Heat-bath dynamics of the ferromagnetic Ising chain in a field

Each site of an infinite chain has a spin + or −. A configuration's weight has a factor 2 for each pair of equal neighbours and 2 for each + spin. At rate 1 each site is redrawn given all the others. Bound the generator's gap Δ in equilibrium.

All bounds are rounded outwards (lower ones down, upper ones up). The percentage width comes from the printed bounds, as does the percentage after “at least”, which is rounded down.

Minus the generator is H = Σhᵢ, with projectors hᵢ = 1 − (conditional average over site i). In each context, with a dot for that site, the odds of +:− are
8:1 in +·+
2:1 in +·− −·+
1:2 in −·−

Path coupling gives Δ ≥ κ if a one-site difference between two copies always heals faster, by κ, than it spreads. It spreads to a neighbour at the difference of that neighbour's two flip rates. The worst contexts, one for each net rate:
context | healing rate | spreading rates at offsets −1,1 | net
++·++ | 1 | 2/9, 2/9 | 5/9
++·+− | 1 | 2/9, 1/3 | 4/9
−+·+− | 1 | 1/3, 1/3 | 1/3
So Δ ≥ 1/3.

H² is H plus anticommutators, and only nearby ones can be negative. They obey {hᵢ,hⱼ} ≥ −c(hᵢ + hⱼ), with c the largest canonical correlation below 1 between the two sites, given the rest. The leading cases, one for each nonzero value:
context | joint weights | c²
+··+ | [[16,2], [2,1]] | 12²/(18·3·18·3) = 4/81
+··− | [[8,4], [1,2]] | 12²/(12·3·9·6) = 2/27
−··− | [[2,1], [1,2]] | 3²/(3·3·3·3) = 1/9
So c ≤ 1/3: H² ≥ (1 − 2c)H gives Δ ≥ 1/3.

The transfer matrix on +, − is [[4,1], [2,2]]. From x² − 6x + 6 = 0 its top eigenvalue is 3 + √3, with left vector (1, 0.3660) and right (1, 0.7321). Unrounded, these give P(++) = 0.667, P(+−) = 0.122, P(−+) = 0.122, P(−−) = 0.089.

Upper bounds. A test function Σₓe^(ikx)uₓ gives Δ ≤ f/S, its Dirichlet form over its variance, per site. Below, [w] is 1 where the string w occurs and 0 elsewhere. For u = spin at k = 0, f sums probability × rate × |change|² over one direction of each move that contributes: +(−→+)+ 0.0704 × 8/9 × 4; +(−→+)− 0.0516 × 2/3 × 4; −(−→+)+ 0.0516 × 2/3 × 4; −(−→+)− 0.0377 × 1/3 × 4. S is the Fourier sum of the covariances at all distances, and both come from unrounded values. The best few distinct bounds from each length of string, with k the best multiple of π/2 or π/3 for each u:
u | mean | covariance at distance 0, 1, … | k | S | f | Δ ≤
spin | 0.577 | 0.667, 0.179, 0.0479 | 0 | 1.155 | 0.5758 | 0.499
[++] | 0.667 | 0.222, 0.119, 0.0319 | 0 | 0.548 | 0.319 | 0.583
[−−] | 0.0893 | 0.0813, 0.0298, 0.00798 | 0 | 0.1627 | 0.1191 | 0.733
[+++] | 0.564 | 0.246, 0.159, 0.0851 | 0 | 0.796 | 0.528 | 0.664
[−−−] | 0.0377 | 0.0363, 0.0145, 0.00532 | 0 | 0.0799 | 0.0780 | 0.977
[++++] | 0.476 | 0.249, 0.176, 0.113, 0.0608 | 0 | 0.994 | 0.728 | 0.733
Optimizing u on 2, 3, 4, 7, 9 sites (2, 4, 8, 64, 256 parameters, 0.3 s) gives Δ ≤ 0.4984, 0.49693, 0.49671, 0.496665, 0.496665 at k = 0.

Lower bounds. Let εₘ be the least nonzero level of m consecutive terms with the worst fixed boundary. Terms more than 1 apart commute, so their products are ≥ 0, and ‖h‖ ≤ 1. Squaring the block and adding its translates, as Knabe did, then gives Δ ≥ (mεₘ − 1)/(m − 1). Gosset and Mozgunov's weights j(m + 1 − j) on the terms give (75/77)(ε₈ − 1/15) at m = 8. A semidefinite program also finds a γ for which H² − γH splits into positive m-term pieces and positive distant products, so Δ ≥ γ.
m | largest matrix | εₘ ≥ | that boundary | Knabe | Gosset–Mozgunov | unknowns in the program | γ | seconds
2 | 4 | 2/3 | −…− | 1/3 | 1/3 | 4 | 0.449 | 0.01
3 | 8 | 0.5713 | −…− | 0.356 | 0.376 | 24 | 0.4876 | 0.01
4 | 16 | 0.5374 | −…− | 0.3832 | 0.401 | 112 | 0.4946 | 0.03
5 | 32 | 0.5229 | −…− | 0.403 | 0.415 | 480 | 0.49631 | 0.08
6 | 64 | 0.5155 | −…− | 0.4186 | 0.423 | 1984 | 0.496579 | 2
7 | 128 | 0.5112 | −…− | 0.429 | 0.427 | – | not run | 0.02
8 | 256 | 0.5084 | −…− | 0.438 | 0.430 | – | not run | 0.1

So 0.496579 ≤ Δ ≤ 0.496665, a width of 0.017% of the upper bound. The level ε₈ exceeds Δ by at least 2.3%.